Weighted clusters for the transverse-field Ising antiferromagnet on the checkerboard lattice, J = (0.3, 1), h = 1.2

Spins 1/2 with Pauli matrices X, Y, Z sit on the infinite checkerboard lattice (a square lattice with both diagonals in every other square). Its 2D cell has two sites (A1, A2), and A2(1,0) is A2 shifted by (1,0) cells. Each cell's six bonds form two symmetry classes:
class 1, J₁ = 0.3: A1–A2, A1–A2(1,0), A1–A2(0,1), A1–A2(1,1) (making a connected net)
class 2, J₂ = 1: A1–A1(0,1), A2–A2(1,0) (making chains)
H = Σ J ZᵢZⱼ − h Σ Xᵢ counts each bond once, with h = 1.2. Bound the ground-state energy per site, e.

Bounds are rounded outwards (lower ones down, upper ones up). Unless stated otherwise, gaps and percentages come from the printed numbers.

Let z₁, z₂ be the means of ⟨ZZ⟩ over each class and x that of ⟨X⟩ over the sites. Then e = 0.6 z₁ + z₂ − 1.2 x. A site's X term anticommutes with its half of its bonds, of norm 1.6. Their squares add, so e ≥ −√(1.2² + 1.6²) ≥ −2.0000.

Any state bounds e from above. These repeat a unit along the given cell vectors, perhaps with commuting or disjoint gates on top, so that interval arithmetic can evaluate them on the infinite lattice.
optimized unit | repeated by | e ≤
four unentangled spins | (1,1) (1,−1) | −1.36 + 10⁻⁶
four spins with 12 commuting gates exp(−iθSᶻSᶻ), one a bond, in local axes | (1,1) (1,−1) | −1.3986
two 10-site clusters | (3,−1) (1,3) | −1.4010
two 10-site clusters joined by four 4-site gates | (3,−1) (1,3) | −1.4167

For Anderson's cluster bound, spread one cell's total couplings, 1.2 for z₁, 2 for z₂ and −2.4 for x, over the matching terms in a cluster, to make an operator W. Averaged over its symmetry copies, ⟨W⟩ = 2e in the ground state, so e ≥ λ/2 for its lowest eigenvalue λ. The weights can be tuned, and other terms added with weights that cancel over equivalent places, since neither changes that average. These are six of 50 clusters tried with tuned weights, each the best trade-off of bound and simplicity in its size range, except IV, picked as a weaker contrast:
I, a tetrahedron with one of its twelve neighbours: A1, A2, A1(0,−1), A2(1,0), A2(−1,0)
II, a class-2 bond with four of its eight neighbours: A1, A1(0,1), A2(0,1), A2(1,1), A1(0,−1), A1(0,2)
III, A1 with its six neighbours and two further sites: A1, A1(0,1), A1(0,−1), A1(0,2), A1(0,−2), A2, A2(1,0), A2(0,1), A2(1,1)
IV, a class-2 bond with its eight neighbours: A1, A1(0,1), A2(0,1), A2(1,1), A1(0,−1), A1(0,2), A2, A2(1,0), A2(0,2), A2(1,2)
V, A1 with its six neighbours and four further sites: A1, A1(0,1), A1(0,−1), A1(0,2), A1(0,−2), A1(0,3), A1(0,−3), A2, A2(1,0), A2(0,1), A2(1,1)
VI, A1 with its six neighbours and six further sites: A1, A1(0,1), A1(0,−1), A2, A2(1,0), A2(0,1), A2(1,1), A1(1,0), A1(−1,0), A1(0,2), A1(0,−2), A1(0,3), A1(0,−3)

The table has certified lower bounds on e, with the number of free weights in brackets. The gap is from a row's best bound to the best trial state's energy, relative to that energy's magnitude, 1.4167.
cluster | sites | bonds by class | equal weights | tuned weights | added pair terms | added three-site terms | gap | seconds
I | 5 | 4+3 | −1.5365 | −1.4863 (6) | −1.4821 (12) | −1.4820 (26) | 4.6% | 0.2
II | 6 | 4+4 | −1.5210 | −1.4626 (4) | −1.4565 (8) | −1.4563 (15) | 2.8% | 0.4
III | 9 | 8+6 | −1.5188 | −1.4466 (6) | −1.4439 (18) | −1.4437 (65) | 1.9% | 5
IV | 10 | 12+6 | −1.5358 | −1.4550 (8) | −1.4539 (21) | −1.4538 (89) | 2.6% | 44
V | 11 | 8+8 | −1.5062 | −1.4410 (8) | −1.4357 (34) | −1.4354 (172)* | 1.3% | 50
VI | 13 | 12+8 | −1.5854 | −1.4410 (10) | −1.4356 (47) | not run | 1.3% | 55
A * marks a search that stopped early. On V, tuned weights close 73% of the gap from −1.5062, added pair terms 5.9% and added three-site terms 0.34%. The 9 sites of III beat the 10 of IV by 0.0101.

Number the sites of V from 1 to 11. Each row's terms share its weight evenly.
for | terms | equal weight | mean in a ground state of that W | tuned weight
z₁ | 1–8, 1–9, 1–10, 1–11 | 0.6 | −0.052 | 0.642
z₁ | 2–10, 2–11, 3–8, 3–9 | 0.6 | −0.053 | 0.558
z₂ | 1–2, 1–3 | 0.5 | −0.570 | 1.287
z₂ | 2–4, 3–5 | 0.5 | −0.621 | 0.539
z₂ | 4–6, 5–7 | 0.5 | −0.569 | 0.119
z₂ | 8–9, 10–11 | 0.5 | −0.440 | 0.055
x | 1 | −12/55 | 0.670 | −0.928
x | 2, 3 | −24/55 | 0.662 | −1.132
x | 4, 5 | −24/55 | 0.675 | −0.314
x | 6, 7 | −24/55 | 0.809 | −0.021
x | 8, 9, 10, 11 | −48/55 | 0.879 | −0.005
Equal weights let x be 0.662 on site 2 but 0.879 on the equivalent site 8. Tuning gives these two terms the weights −0.57 and −0.0013, and both means become 0.793 in a mixture of the tuned W's lowest states. With these rounded weights, interval Cholesky factorization proves W ≥ −2.8819, so e ≥ −1.4410.

That optimum still tells apart operators that the lattice makes equivalent. Added terms equalize the sets (a), (b) and (c) in turn, each the best of up to four tried, using seven of the 26 further free weights.
set | added terms | mean just before its turn | weight
(a) | Y₁Y₂, Y₁Y₃ | 0.282 | 0.28
(a) | Y₂Y₄, Y₃Y₅ | 0.261 | −0.27
(a) | Y₄Y₆, Y₅Y₇ | 0.268 | −0.02
(a) | Y₈Y₉, Y₁₀Y₁₁ | 0.545 | 0.01
(b) | Z₁Z₄, Z₁Z₅ | 0.314 | 0
(b) | Z₂Z₃ | 0.338 | 0.11
(b) | Z₂Z₆, Z₃Z₇ | 0.288 | −0.11
(c) | Y₁Y₄, Y₁Y₅ | −0.050 | 0
(c) | Y₂Y₃ | −0.068 | −0.05
(c) | Y₂Y₆, Y₃Y₇ | −0.043 | 0.05
The eleven earlier weights are now 0.62, 0.58, 1.86, 0.09, −0.01, 0.06, −1.22, −1.13, −0.01, −0.01, −0.03. With this rounding, W ≥ −2.8747, so e ≥ −1.4374, a gain of 0.0036. With unrounded weights, the three steps bring 27.5%, 64.6% and 7.9% of the gain. The table's −1.4357 comes from a separate certificate, with all 34 free weights tuned to seven decimals.

The best lower bound is the table's entry for V with added three-site terms, whose certificate isn't printed. So −1.4354 ≤ e ≤ −1.4167, which is 0.0567 to 0.0754 below the unentangled state's −1.36. Diagonalizing 16 sites with periods (2,2) (2,−2) gives an uncertified −1.4534, which the lower bound rules out for the infinite lattice.
uncertified mean | optimum of cluster V | best trial state | difference × coefficient in e
z₁ | −0.0328 | −0.0077 | 0.0151
z₂ | −0.4700 | −0.4368 | 0.0332
x | 0.7880 | 0.8128 | −0.0298
The last column adds up to 0.0185, which differs from cluster V's gap of 0.0187 owing to rounding.

Retuning cluster V, without added terms, at other values of h gives these bounds, beside its uncertified means:
h | e ≥ | z₁ | z₂ | x
0.45 | −1.0517 | −0.001 | −0.95 | 0.24
0.7 | −1.1306 | −0.01 | −0.84 | 0.41
0.95 | −1.2602 | −0.03 | −0.64 | 0.63
1.45 | −1.6492 | −0.06 | −0.36 | 0.86
1.7 | −1.8704 | −0.06 | −0.30 | 0.90
2.2 | −2.3328 | −0.05 | −0.23 | 0.94
Used as a trial state at another h, the original ground state has energy e + (−x)(h − 1.2), which can't be below that row's bound. Since e ≤ −1.4167, h = 1.7 gives x ≤ (−1.8704 + 1.4167)/(−0.5) ≤ 0.908 and h = 0.95 gives x ≥ (−1.2602 + 1.4167)/0.25 ≥ 0.626.